Blume–Capel model on the honeycomb lattice, with J₁, J₂, J₄, h and D

The infinite honeycomb lattice consists of the integer points (x, y) with x − y not divisible by 3, with metric R² = x² + xy + y². Each site has a spin S = 0 or ±1, and H = Σ J SᵢSⱼ + Σ D Sᵢ² − Σ h Sᵢ, counting each pair once, with couplings labelled by symmetry class.

class | R² | example | pairs per site
1 | 1 | (1,0) to (0,1) | 3/2
2 | 3 | (2,0) to (0,1) | 3
4 | 7 | (−2,0) to (0,1) | 3

Bound the ground-state energy per site, E₀, for (J₁, J₂, J₄, h, D) = (3, 2, 1, 11, 6), (4, 1, 3, 36, 1), (4, 3, −1, 23, 9), (3, 1, 1, 19, 1), (10, 1, 1, 26, 6), (12, 2, −3, 36, 10) and (−4, 1, 3, 7, 3).

With spatial averages M = ⟨S⟩, Q = ⟨S²⟩ and C = ⟨SᵢSⱼ⟩, the energy per site is E = (3/2)J₁C₁ + 3J₂C₂ + 3J₄C₄ − hM + DQ. An inequality that holds in every state of a small cluster can be averaged over all the cluster's symmetry images. That makes it a linear constraint on these moments in any configuration, periodic or not. Below, a, b, c, … are the values on a cluster's sites, in order, and brackets give the classes of their pairs. Each step adds a constraint that the last optimum violates, and minimizes E again. The steps were picked from a wider search, with the final certificate known.

For (3, 2, 1, 11, 6), E = −11M + 6Q + (9/2)C₁ + 6C₂ + 3C₄. Term by term, E ≥ −49/2 at the moments (M, Q, C₁, C₂, C₄) = (1, 0, −1, −1, −1).
On the site a (1,0), the integer N = a has ⟨N⟩ = M and ⟨N²⟩ = Q, so N(N−1) ≥ 0 gives L₁ = −M + Q ≥ 0. It was −1 at the last optimum; now linear programming gives E ≥ −37/2 at (1, 1, −1, −1, −1).
On (2,0), (0,1) [in class 2], (a+b)(a+b−1) ≥ 0 gives L₂ = −M + Q + C₂ ≥ 0. It was −1; now E ≥ −25/2 at (1, 1, −1, 0, −1).
On (1,0), (0,1) [in class 1], (a+b)(a+b−1) ≥ 0 gives L₃ = −M + Q + C₁ ≥ 0. It was −1; now E ≥ −8 at (1, 1, 0, 0, −1).
On (−2,0), (0,1) [in class 4], (a+b)(a+b−1) ≥ 0 gives L₄ = −M + Q + C₄ ≥ 0. It was −1; now E ≥ −15/2 at (0, 1, −1, −1, −1).
On the equilateral triangle a (2,0), b (0,1), c (1,2) [all pairs in class 2], (a+b+c)(a+b+c−1) ≥ 0 gives L₅ = −M + Q + 2C₂ ≥ 0. It was −1; now E ≥ −5 at (1, 1, 0, 0, 0).
On the sites of L₂, −a − b + ab ≥ −1 in all 3² states, so L₆ = 1 − 2M + C₂ ≥ 0. It was −1; now E ≥ −14/3 at (1/3, 1, −2/3, −1/3, −2/3).
On (1,0), (3,1), (0,2) [ac in class 2; ab, bc in 4], (a+b+c)(a+b+c−1) ≥ 0 gives L₇ = −3M + 3Q + 2C₂ + 4C₄ ≥ 0. It was −4/3; now E ≥ −11/3 at (1/3, 1, −2/3, −1/3, −1/3).
On the centred triangle a (1,−1), b (1,0), c (2,0), d (0,1) [ab, bc, bd in 1; ac, ad, cd in 2], N = a+b+c+d has ⟨N⟩ = 4M and ⟨N²⟩ = 4Q + 6C₁ + 6C₂, so (N−1)(N−2) ≥ 0 gives L₈ = 1 − 6M + 2Q + 3C₁ + 3C₂ ≥ 0. It was −2; now E ≥ −5/4 at (1/4, 1/4, 0, 0, 0).
The certificate is E + 5/4 = (1/8)L₁ + (3/4)L₃ + (3/8)L₅ + (3/4)L₇ + (5/4)L₈, in which no term is negative. From above, a search of periodic cells suggests S = +1 at (0,1), (2,1); otherwise S = 0, with periods (2,2), (−2,4) (8-site 2×2 cell). Per cell SᵢSⱼ sums to 0 over 12, 0 over 24 and 0 over 24 pairs, which matches the optimum, so E₀ = −5/4.
Relative to the ordering energy (a uniformly random configuration’s energy minus this one’s), 4 + 5/4 = 21/4, the gap went 443%, 329%, 214%, 129%, 119%, 71%, 65%, 46%, 0, and dropping one constraint reopens it to 6.9% (L₃), 4.8% (L₅), 26% (L₇) or 46% (L₈). Dropping just L₁ costs nothing. For general couplings the multipliers are (5h + 3D − 12J₁ − 12J₂ − 12J₄)/8 on L₁, (6J₁ − 3h + 3D)/4 on L₃, (12J₂ − 6J₄ − 3h + 3D)/8 on L₅, 3J₄/4 on L₇ and (h − D)/4 on L₈. Varying h alone, the proof holds for 54/5 ≤ h ≤ 12.

For (4, 1, 3, 36, 1), E = −36M + Q + 6C₁ + 3C₂ + 9C₄. With L₁ to L₈, E ≥ −32 at (1, 1, 0, 1, 0).
On the sites of L₃, (a+b−1)(a+b−2) ≥ 0 gives L₉ = 1 − 3M + Q + C₁ ≥ 0. It was −1; now E ≥ −26 at (1, 1, 1, 1, 0).
On the sites of L₄, −a − b + ab ≥ −1 in all 3² states, so L₁₀ = 1 − 2M + C₄ ≥ 0. It was −1; now E ≥ −19 at (2/3, 1, 0, 1/3, 1/3).
On the sites of L₃, −a − b + ab ≥ −1 in all 3² states, so L₁₁ = 1 − 2M + C₁ ≥ 0. It was −1/3; now E ≥ −139/8 at (5/8, 5/8, 1/4, 1/4, 1/4).
On the parallelogram a (1,0), b (2,0), c (−1,1), d (0,1) [ab, ad, cd in 1; ac, bd in 2; bc in 4], N = a+b+c+d has ⟨N⟩ = 4M and ⟨N²⟩ = 4Q + 6C₁ + 4C₂ + 2C₄, so (N−2)(N−3) ≥ 0 gives L₁₂ = 3 − 10M + 2Q + 3C₁ + 2C₂ + C₄ ≥ 0. It was −1/2; now E ≥ −69/4 at (3/4, 3/4, 1/2, 1/2, 1/2).
The certificate is E + 69/4 = (1/2)L₁ + (5/2)L₆ + (35/4)L₁₀ + (21/4)L₁₁ + (1/4)L₁₂. Take S = 0 at (0,1), (2,1); otherwise S = +1, with periods (2,2), (−2,4) (8-site 2×2 cell). Per cell SᵢSⱼ sums to 6 over 12, 12 over 24 and 12 over 24 pairs, which matches the optimum, so E₀ = −69/4.
Relative to the ordering energy, 2/3 + 69/4 = 215/12, the gap went 82%, 49%, 9.8%, 0.70%, 0, and dropping one constraint reopens it to 7.0% (L₆), 49% (L₁₀), 5.3% (L₁₁) or 0.70% (L₁₂). Dropping just L₁ costs nothing. The simpler choice of S = +1 everywhere has moments (1, 1, 1, 1, 1), so the certificate's nonzero term is L₁₂ = 1, and it lies (1/4)·1 = 1/4 above the lower bound.

For (4, 3, −1, 23, 9), E = −23M + 9Q + 6C₁ + 9C₂ − 3C₄. With L₁ to L₁₂, E ≥ −8 at (5/8, 5/8, 1/4, 1/4, 1).
On (1,0), (2,0), (0,1) [ab, ac in 1; bc in 2], (a+b+c−1)(a+b+c−2) ≥ 0 gives L₁₃ = 2 − 9M + 3Q + 4C₁ + 2C₂ ≥ 0. It was −1/4, but (4/7, 4/7, 2/7, 1/7, 1) still reaches −8.
On the sites of L₇, (a−b+c)(a−b+c−1) ≥ 0 gives L₁₄ = −M + 3Q + 2C₂ − 4C₄ ≥ 0. It was −18/7; now E ≥ −6 at (5/9, 5/9, 8/27, 1/9, 1/3).
On the sites of L₅, (a+b+c−1)(a+b+c−2) ≥ 0 gives L₁₅ = 2 − 9M + 3Q + 6C₂ ≥ 0. It was −2/3; now E ≥ −17/3 at (7/12, 7/12, 1/4, 1/4, 5/12).
On the sites of L₈, N = a+b+c+d has ⟨N⟩ = 4M and ⟨N²⟩ = 4Q + 6C₁ + 6C₂, so (N−2)(N−3) ≥ 0 gives L₁₆ = 3 − 10M + 2Q + 3C₁ + 3C₂ ≥ 0. It was −1/6; now E ≥ −11/2 at (1/2, 1/2, 1/6, 1/6, 1/3).
The certificate is E + 11/2 = 2L₁ + (1/2)L₈ + (3/4)L₁₄ + (1/4)L₁₅ + (3/2)L₁₆. Take S = +1 where 4x − y ≡ 1, 2, 4, 11 mod 12; otherwise S = 0 (8-site cell). Per cell SᵢSⱼ sums to 2 over 12, 4 over 24 and 8 over 24 pairs, which matches the optimum, so E₀ = −11/2.
Relative to the ordering energy, 6 + 11/2 = 23/2, the gap went 22%, 22%, 4.3%, 1.4%, 0, and dropping one constraint reopens it to 1.4% (L₁), 17% (L₁₄), 2.2% (L₁₅) or 1.4% (L₁₆). Dropping just L₈ costs nothing. For general couplings the multipliers are (6J₄ + 4D − J₁ − 6J₂)/4 on L₁, (5J₁ + 6J₂ + 6J₄ − 2h + 2D)/8 on L₈, −3J₄/4 on L₁₄, (2J₂ + J₄ − J₁)/4 on L₁₅ and (2h − J₁ − 6J₂ − 6J₄ − 2D)/8 on L₁₆. Varying J₂ alone, the proof holds for 5/2 ≤ J₂ ≤ 13/3.

For (3, 1, 1, 19, 1), E = −19M + Q + (9/2)C₁ + 3C₂ + 3C₄. With L₁ to L₁₆, E ≥ −17/2 at (1/2, 1, 0, 0, 0).
The certificate is E + 17/2 = (7/4)L₆ + (1/4)L₈ + (11/4)L₁₀ + 3L₁₁ + (1/4)L₁₂. Take S = −1 at (0,1), (2,1); otherwise S = +1, with periods (2,2), (−2,4) (8-site 2×2 cell). Per cell SᵢSⱼ sums to 0 over 12, 0 over 24 and 0 over 24 pairs, which matches the optimum, so E₀ = −17/2.
Relative to the ordering energy, 2/3 + 17/2 = 55/6, dropping one constraint reopens the gap to 22% (L₁₀) or 3.3% (L₁₁). Dropping just L₆, L₈ or L₁₂ costs nothing. As C₄ = −(1/2)L₆ + (1/2)L₈ + (3/2)L₁₀ − (1/2)L₁₂, any configuration within ε of E₀ has −2ε ≤ C₄ ≤ 2ε.

For (10, 1, 1, 26, 6), E = −26M + 6Q + 15C₁ + 3C₂ + 3C₄. With L₁ to L₁₆, E ≥ −45/4 at (0, 1, −1, 0, −3/4).
On the sites of L₁₂, N = a+b+c+d has ⟨N⟩ = 4M and ⟨N²⟩ = 4Q + 6C₁ + 4C₂ + 2C₄, so N(N−1) ≥ 0 gives L₁₇ = −2M + 2Q + 3C₁ + 2C₂ + C₄ ≥ 0. It was −7/4; now E ≥ −39/4 at (3/8, 5/8, −1/4, 1/4, −1/4).
On the centred triangle a (1,−1), b (1,0), c (2,0), d (0,1), add these lines, whose means follow the arrows:
  −5(a + c + d) − 14b → −29M
  10b² + a² + c² + d² → 13Q
  8(ab + bc + bd) → 24C₁
  2(ac + ad + cd) → 6C₂
Over 3⁴ states the least sum is −6, so L₁₈ = 6 − 29M + 13Q + 24C₁ + 6C₂ ≥ 0. It was −5/4; now E ≥ −28/3 at (1/6, 5/6, −2/3, 2/3, −2/3).
The certificate is E + 28/3 = (2/3)L₄ + (11/6)L₁₀ + (11/2)L₁₁ + (1/2)L₁₇ + (1/3)L₁₈. Take S = 0 at (0,1); S = −1 at (2,0), (1,2); otherwise S = +1, with periods (3,0), (0,3) (6-site √3×√3 cell). Per cell SᵢSⱼ sums to −6 over 9, 12 over 18 and −12 over 18 pairs, which matches the optimum, so E₀ = −28/3.
Relative to the ordering energy, 4 + 28/3 = 40/3, the gap went 14%, 3.1%, 0, and dropping one constraint reopens it to 1.7% (L₁₀), 9.7% (L₁₁), 1.3% (L₁₇) or 3.1% (L₁₈). Dropping just L₄ costs nothing. The simpler choice of S = −1 where x − y ≡ 2 mod 6; S = 0 for 5; otherwise S = +1 (4-site cell) has moments (1/4, 3/4, −1/2, 7/12, −1/2), so the certificate's nonzero term is L₁₇ = 1/6, and it lies (1/2)·(1/6) = 1/12 above the lower bound.

For (12, 2, −3, 36, 10), E = −36M + 10Q + 18C₁ + 6C₂ − 9C₄. With L₁ to L₁₈, E ≥ −263/18 at (4/9, 5/9, −1/9, 7/18, 1/2).
On a (2,−2), b (1,−1), c (−2,0), d (−1,0), e (0,1), f (0,2), add:
  −2(a + b + c + d + e + f) → −12M
  2(a² + b² + c² + d² + e² + f²) → 12Q
  4(ab + cd + ef) → 12C₁
  −3(ad + ae + bc + bf + ce + df) → −18C₄
Over 3⁶ states the least sum is −6, so L₁₉ = 1 − 2M + 2Q + 2C₁ − 3C₄ ≥ 0. It was −1/2; now E ≥ −14 at (1/2, 7/10, 0, 1/5, 7/15).
On a (0,−1), b (1,−1), c (−1,0), d (2,0), e (−1,1), f (2,1), g (0,2), k (1,2), add:
  −5(b + d + e + g) − 15(a + c + f + k) → −80M
  5(a² + b² + c² + d² + e² + f² + g² + k²) → 40Q
  8(ac + fk) + 4(ab + ce + df + gk) → 32C₁
  8(ae + bc + dk + fg) → 32C₂
  −6(ad + bf + cg + ek) − 8(bg + de) → −40C₄
Over 3⁸ states the least sum is −24, so L₂₀ = 3 − 10M + 5Q + 4C₁ + 4C₂ − 5C₄ ≥ 0. It was −1/30; now E ≥ −1243/89 at (44/89, 62/89, −1/89, 18/89, 41/89).
On a (0,−1), b (1,−1), c (−1,0), d (1,0), e (2,0), f (−1,1), g (0,1), k (2,1), l (0,2), m (1,2), add:
  −9(a + b + c + e + f + k + l + m) − 10(d + g) → −92M
  3(a² + b² + c² + e² + f² + k² + l² + m²) + 2(d² + g²) → 28Q
  4(ab + ac + bd + cf + de + dg + ek + fg + gl + km + lm) → 44C₁
  4(af + bc + em + kl) + 2(be + fl) → 20C₂
  −2(ae + bk + cl + fm) − 4(bl + ef) → −16C₄
Over 3¹⁰ states the least sum is −28, so L₂₁ = 7 − 23M + 7Q + 11C₁ + 5C₂ − 4C₄ ≥ 0. It was −40/89; now E ≥ −41/3 at (2/3, 2/3, 1/3, 4/9, 5/9).
The certificate is E + 41/3 = 6L₁₁ + L₁₉ + (2/3)L₂₀ + (2/3)L₂₁. Take S = 0 where x − y ≡ 1, 5 mod 9; otherwise S = +1 (6-site cell). Per cell SᵢSⱼ sums to 3 over 9, 8 over 18 and 10 over 18 pairs, which matches the optimum, so E₀ = −41/3.
Relative to the ordering energy, 20/3 + 41/3 = 61/3, the gap went 4.6%, 1.6%, 1.5%, 0, and dropping one constraint reopens it to 5.5% (L₁₁), 3.6% (L₁₉), 0.30% (L₂₀) or 1.5% (L₂₁). For general couplings the multipliers are (8h + 4D − 21J₁ − 38J₂ − 4J₄)/2 on L₁₁, 2J₄ + 3h + 4D − 9J₁ − 17J₂ on L₁₄, 3J₁ + 4J₂ − J₄ − h − D on L₁₉, (21J₁ + 44J₂ − 8J₄ − 7h − 11D)/3 on L₂₀ and (4J₄ + 2h + 4D − 6J₁ − 13J₂)/3 on L₂₁. Varying h alone, the proof holds for 36 ≤ h ≤ 254/7.

For (−4, 1, 3, 7, 3), E = −7M + 3Q − 6C₁ + 3C₂ + 9C₄. With L₁ to L₂₁, E ≥ −21/2 at (0, 1, 1, 1/2, −1).
On a (1,0), b (2,0), c (0,1), d (3,1), e (0,2), f (1,3), add:
  −(a + b + c + e) − 2(d + f) → −8M
  −2(ab + ac + ce) → −6C₁
  3(ae + bc) → 6C₂
  2(ad + bf + cf + de) → 8C₄
  2df − 2be → 0, in a further class 3, with R² = 4
Over 3⁶ states the least sum is −8, so L₂₂ = 4 − 4M − 3C₁ + 3C₂ + 4C₄ ≥ 0. It was −3/2; now E ≥ −9 at (0, 1, 1, 1, −1).
On a (1,−1), b (−1,0), c (1,0), d (2,0), e (−1,1), f (0,2), g (1,2), k (−2,3), add:
  −(e + f) − 2(b + c + g) − 4k → −12M
  −(ac + be + cd + fg) → −4C₁
  ab + dg + ek + fk − 2ef → 2C₂
  2(af + bf + bk + de + eg + gk) → 12C₄
  bc + cg − (ae + df) → 0, in class 3
  2ck − (ag + bd) → 0, in a further class 5, with R² = 9
Over 3⁸ states the least sum is −10, so L₂₃ = 5 − 6M − 2C₁ + C₂ + 6C₄ ≥ 0. It was −2; now E ≥ −62/7 at (−3/7, 13/21, 1, 3/7, −1).
On a cluster of 9 sites, optimized weights (not listed), checked on all 3⁹ states, give L₂₄ = 8 − 14M + 19Q − 22C₁ + 2C₂ + 31C₄ ≥ 0. It was −554/21; now E ≥ −1024/191 at (77/191, 413/573, 257/573, −17/191, −37/191).
On the sites of L₂₀, add:
  −2(a + c + f + k) − 5(b + d + e + g) → −28M
  2(b² + d² + e² + g²) → 8Q
  −2(ab + ac + ce + df + fk + gk) → −12C₁
  3(ae + bc + dk + fg) → 12C₂
  5(bg + de) + 3(ad + bf + cg + ek) → 22C₄
Over 3⁸ states the least sum is −14, so L₂₅ = 7 − 14M + 4Q − 6C₁ + 6C₂ + 11C₄ ≥ 0. It was −640/573; now E ≥ −16/3 at (1/3, 1, 5/9, 1/9, −1/3).
The certificate is E + 16/3 = (59/192)L₁₀ + (73/96)L₂₂ + (1/12)L₂₃ + (7/48)L₂₄ + (11/192)L₂₅. Take S = −1 at (0,−1), (1,−1), (−1,0), (1,0), (−1,1), (0,1); otherwise S = +1, with periods (3,3), (−3,6) (18-site 3×3 cell). Per cell SᵢSⱼ sums to 15 over 27, 6 over 54 and −18 over 54 pairs, which matches the optimum, so E₀ = −16/3.
Relative to the ordering energy, 2 + 16/3 = 22/3, the gap went 70%, 50%, 48%, 0.38%, 0, and dropping one constraint reopens it to 6.6% (L₂₂), 0.35% (L₂₃), 48% (L₂₄) or 0.38% (L₂₅). Dropping just L₁₀ costs nothing. The simpler choice of S = −1 where 4x − y ≡ 1, 2, 5, 7, 10, 11 mod 21; otherwise S = +1 (14-site √7×√7 cell) has moments (1/7, 1, 3/7, −1/7, −3/7), so the certificate's nonzero terms are L₁₀ = 2/7, L₂₃ = 4/7, L₂₄ = 2 and L₂₅ = 6/7, and it lies (59/192)·(2/7) + (1/12)·(4/7) + (7/48)·2 + (11/192)·(6/7) = 10/21 above the lower bound.

The searches whose results were kept took 3 s.